A nonomino in the magnetic field B = 2

· ■ ■ ■ ■
· ■ ■ ■ ·
■ ■ · · ·

These unit squares have the origin at the picture's lower left corner. Bound the lowest eigenvalue λ₁ of the continuum (−i∇ − A)², with curl A = B and hard walls.

Bounds, including that on |A|, are rounded outwards (lower ones down, upper ones up). Percentages come from the printed bounds.

The flux is 2×9/2π = 2.86 quanta. Take A = B(0.1x − 0.6y + 0.8, 0.4x − 0.1y − 0.7).

hull corner | A/B | squared
(5, 2) | (0.1, 1.1) | 1.22
(5, 3) | (−0.5, 1) | 1.25
(1, 3) | (−0.9, −0.6) | 1.17
(0, 1) | (0.2, −0.8) | 0.68
(0, 0) | (0.8, −0.7) | 1.13
(2, 0) | (1, 0.1) | 1.01
(4, 1) | (0.6, 0.8) | 1

So |A| ≤ 1.12B, and by the triangle inequality no √λₙ moves faster than 1.12 per unit of B. If the bound so carried for level n exceeds Ritz value n − 1, Lehmann–Goerisch restores tight lower bounds below n. Each step thus spends at least one level. At B = 0, where Lehmann–Goerisch starts the chain from Liu's bound on a higher level, 3.4191 ≤ λ₁ ≤ 3.4194. Each row carries one bound to the next field, checks it against the Ritz value below it, and encloses λ₁ there.

at the old B | new B | carried bound | Ritz | λ₁
λ₁₉ ≥ 38.01 | 0.2 | (√38.01 − 0.224)² ≥ 35.29 | λ₁₈ ≤ 34.67 | 3.422 to 3.423
λ₁₈ ≥ 34.37 | 0.34 | (√34.37 − 0.1568)² ≥ 32.55 | λ₁₇ ≤ 32.10 | 3.429 to 3.430
λ₁₇ ≥ 31.87 | 0.36 | (√31.87 − 0.0224)² ≥ 31.61 | λ₁₆ ≤ 31.04 | 3.431 to 3.432
λ₁₆ ≥ 30.80 | 0.44 | (√30.80 − 0.0896)² ≥ 29.81 | λ₁₅ ≤ 29.59 | 3.436 to 3.438
λ₁₅ ≥ 29.31 | 0.48 | (√29.31 − 0.0448)² ≥ 28.82 | λ₁₄ ≤ 28.47 | 3.440 to 3.441
λ₁₄ ≥ 28.19 | 0.7 | (√28.19 − 0.2464)² ≥ 25.63 | λ₁₃ ≤ 25.35 | 3.464 to 3.465
λ₁₂ ≥ 24.64 | 0.86 | (√24.64 − 0.1792)² ≥ 22.89 | λ₁₁ ≤ 22.67 | 3.487 to 3.488
λ₁₁ ≥ 22.51 | 1 | (√22.51 − 0.1568)² ≥ 21.04 | λ₁₀ ≤ 20.88 | 3.510 to 3.512
λ₁₀ ≥ 20.80 | 1.22 | (√20.80 − 0.2464)² ≥ 18.61 | λ₉ ≤ 18.40 | 3.555 to 3.556
λ₉ ≥ 18.35 | 1.32 | (√18.35 − 0.112)² ≥ 17.40 | λ₈ ≤ 17.26 | 3.578 to 3.579
λ₈ ≥ 17.21 | 1.56 | (√17.21 − 0.2688)² ≥ 15.05 | λ₇ ≤ 14.98 | 3.641 to 3.642
λ₇ ≥ 14.89 | 1.72 | (√14.89 − 0.1792)² ≥ 13.53 | λ₆ ≤ 13.44 | 3.688 to 3.689
λ₆ ≥ 13.35 | 1.88 | (√13.35 − 0.1792)² ≥ 12.07 | λ₅ ≤ 11.89 | 3.740 to 3.741
λ₅ ≥ 11.85 | 2 | (√11.85 − 0.1344)² ≥ 10.94 | λ₄ ≤ 10.43 | 3.78177 to 3.78200

After 14 steps with 1281 quintic functions (5.3 s), 3.78177 ≤ λ₁ ≤ 3.78200, a width of 0.063% of the magnetic shift, which is about 3.78200 − 3.4191 = 0.3629. Also 6.148 ≤ λ₂ ≤ 6.151 and 9.065 ≤ λ₃ ≤ 9.075. The Landau bound λ₁ ≥ B reaches 53% of λ₁, and the diamagnetic bound, which is the field-free 3.4191, reaches 90%. Uncertified, the field-free state has the position covariance C ≈ [0.334, 0.025; 0.025, 0.143], so its shift B² det C/tr C ≈ 0.395 in the best linear gauge is 1.09 times the true one.